Young-diagram inequalities for an SU(3) strip with five sites, two triangles and one pentagon per cell

For each n ∈ ℤ, the sites aₙ, bₙ, cₙ, dₙ and fₙ have three states (colours), P swaps two sites, and

H = Σₙ [P(aₙ, bₙ) + P(bₙ, dₙ) + P(aₙ, cₙ) + P(cₙ, dₙ) + P(bₙ, cₙ) + P(bₙ, fₙ) + P(fₙ, bₙ₊₁) + P(dₙ, aₙ₊₁)].

Bound the ground-state energy per cell, e, in exact rationals.

Bounds and percentage ranges are rounded outwards (lower ends down, upper ends up), but values after ≈ are rounded to the nearest. The gap and percentages come from the printed bounds.

Averaged over n, let x = ⟨P(aₙ, bₙ) + P(bₙ, dₙ)⟩/2, y = ⟨P(aₙ, cₙ) + P(cₙ, dₙ)⟩/2, z = ⟨P(bₙ, cₙ)⟩, u = ⟨P(bₙ, fₙ) + P(fₙ, bₙ₊₁)⟩/2 and v = ⟨P(dₙ, aₙ₊₁)⟩, so that e = 2x + 2y + z + 2u + v. A block here is two groups of sites, with one coupling inside each and one between them. The sum P(A) of all swaps in a group equals Σ(column − row) over the boxes of its Young diagram, which has at most three rows and is written by row lengths. The swaps across are P(A; B) = P(A ∪ B) − P(A) − P(B), and α⊗β → γ gives the diagrams of A, B and A ∪ B. A block's lowest level, averaged over its images under the lattice's symmetries, is a linear inequality on the means, and a linear program combines these.

Single bonds give x ≥ −1, y ≥ −1, z ≥ −1, u ≥ −1 and v ≥ −1, so e ≥ −2 − 2 − 1 − 2 − 1 = −8. Such blocks of three gain nothing in x, y, z, u and v alone.

Blocks of four sites:
- P(a₁, d₁; b₁, c₁) is least for [11]⊗[2] → [211], at −2 + 1 − 1 = −2, tied with [2]⊗[11] → [211] and [2]⊗[2] → [22], so x + y ≥ −1 (the last optimum had −2).
- P(f₁, c₂, f₂; b₂) is least for [21]⊗[1] → [211], at −2 − 0 = −2, so z + 2u ≥ −2 (was −3).
Then e = 2(x + y) + (z + 2u) + v ≥ −2 − 2 − 1 = −5. An optimal point is x = −1/2, y = −1/2, z = −1, u = −1/2, v = −1. Such blocks of five or six gain nothing in x, y, z, u and v alone.

Bring in the uncoupled p = ⟨P(cₙ, aₙ₊₁) + P(dₙ, cₙ₊₁)⟩/2, which must cancel in the end:
- P(f₁, a₂, c₂, f₂; b₂) is least for [22]⊗[1] → [221], at −2 − 0 = −2, tied with [31]⊗[1] → [311], so x + z + 2u ≥ −2 (was −5/2).
- P(f₁, a₂, c₂, d₂, f₂; b₂) is least for [32]⊗[1] → [321], at 0 − 2 = −2, tied with [41]⊗[1] → [411], so 2x + z + 2u ≥ −2 (was −3).
- 2P(c₁, a₂; d₁) − P(c₁, a₂) is least for [11]⊗[1] → [111], at 2(−3 + 1) − (−1) = −3, tied with [2]⊗[1] → [21], so 2y + 2v − p ≥ −3.
- P(c₁, c₂; d₁, a₂) is least for [11]⊗[2] → [211], at −2 + 1 − 1 = −2, tied with [2]⊗[11] → [211] and [2]⊗[2] → [22], so y + p ≥ −1.
Then e = (1/2)(x + y) + (1/2)(x + z + 2u) + (1/2)(2x + z + 2u) + (1/2)(2y + 2v − p) + (1/2)(y + p) ≥ −1/2 − 1 − 1 − 3/2 − 1/2 = −9/2 = −4.5. An optimal point is x = 0, y = −1, z = 0, u = −1, v = −1/2, p = 0.

Bring in the uncoupled q = ⟨P(aₙ, dₙ)⟩, which must cancel in the end:
- P(a₁, a₂; c₁, d₁) is least for [11]⊗[2] → [211], at −2 + 1 − 1 = −2, tied with [2]⊗[11] → [211] and [2]⊗[2] → [22], so y + v + p + q ≥ −2.
- 2P(a₁, d₁; c₁) − P(a₁, d₁) is least for [11]⊗[1] → [111], at 2(−3 + 1) − (−1) = −3, tied with [2]⊗[1] → [21], so 4y − q ≥ −3.
Then e = (2x + z + 2u) + (2/5)(2y + 2v − p) + (1/5)(y + v + p + q) + (1/5)(y + p) + (1/5)(4y − q) ≥ −2 − 6/5 − 2/5 − 1/5 − 3/5 = −22/5 = −4.4. An optimal point is x = 0, y = −4/5, z = −1/10, u = −19/20, v = −4/5, p = −1/5, q = −1/5.

All two-group blocks of up to six among seven consecutive sites (ordered a₁, b₁, c₁, d₁, f₁, a₂, …), with 19 unknowns, give e ≥ −4.2766 from 14 inequalities, a separate certificate that is not printed. The uncoupled p and q were picked with hindsight, by trying subsets of the means in this program's certificate.

From above, take products of antisymmetrized blocks. A swap is −1 inside one, and between blocks its mean is the chance of equal colours. Periods of 1 and 2 cells were searched.
- Single sites, repeated every two cells: give colour 1 to a₁, d₁, f₁, c₂, f₂, colour 2 to b₁, a₂, d₂ and colour 3 to c₁, b₂. Then x = 0, y = 0, z = 0, u = 0 and v = 0, so e ≤ 0.
- Pairs, repeated every two cells: antisymmetrize a₁c₁ in colours {1, 2}, d₁a₂ in colours {2, 3}, f₁b₂ in colours {1, 2}, c₂d₂ in colours {1, 3} and f₂b₃ in colours {1, 3}. Then x = 1/4, y = (2×1/4 − 2×1)/4 = −3/8, z = 1/4, u = (−2×1 + 2×1/4)/4 = −3/8 and v = (−1 + 1/4)/2 = −3/8, so e ≤ −9/8 = −1.125.
- Up to three sites, repeated every two cells: antisymmetrize a₁b₁c₁ in a singlet, d₁a₂ in colours {1, 2}, f₁b₂f₂ in a singlet and c₂d₂ in colours {1, 3}. Then x = (−1 + 3×1/3)/4 = 0, y = (1/3 − 2×1 + 1/4)/4 = −17/48, z = (−1 + 1/3)/2 = −1/3, u = (−2×1 + 2×1/3)/4 = −1/3 and v = (−1 + 1/3)/2 = −1/3, so e ≤ −49/24 ≈ −2.0417.

Numerically, weighted clusters of 9 sites certify e ≥ −3.623 (0.4 s for the best cluster tried), and a matrix-product state of bond dimension 32 certifies e ≤ −3.228 (5 s). The gap between the rational bounds −4.2766 (from all two-group blocks) and −49/24 is 2.235, about 38% of the best upper bound's depth below the infinite-temperature energy of 8/3. By the numerical bounds, the rational lower bound's own error is 29 to 47% of that gap.

The matrix-product state has x = −0.3137, y = −0.4807, z = −0.5391, u = −0.3054, v = −0.4897, p = 0.2376 and q = 0.8052 (uncertified). Its excess over −22/5, which includes its own error, is the sum of each inequality's slack times its multiplier:

inequality | slack | multiplier | product
2x + z + 2u ≥ −2 | 0.2227 | 1 | 0.2227
2y + 2v − p ≥ −3 | 0.8216 | 2/5 | 0.3286
y + v + p + q ≥ −2 | 2.0724 | 1/5 | 0.4145
y + p ≥ −1 | 0.7569 | 1/5 | 0.1514
4y − q ≥ −3 | 0.2720 | 1/5 | 0.0544

These products, from the rounded means, add up to 1.1716.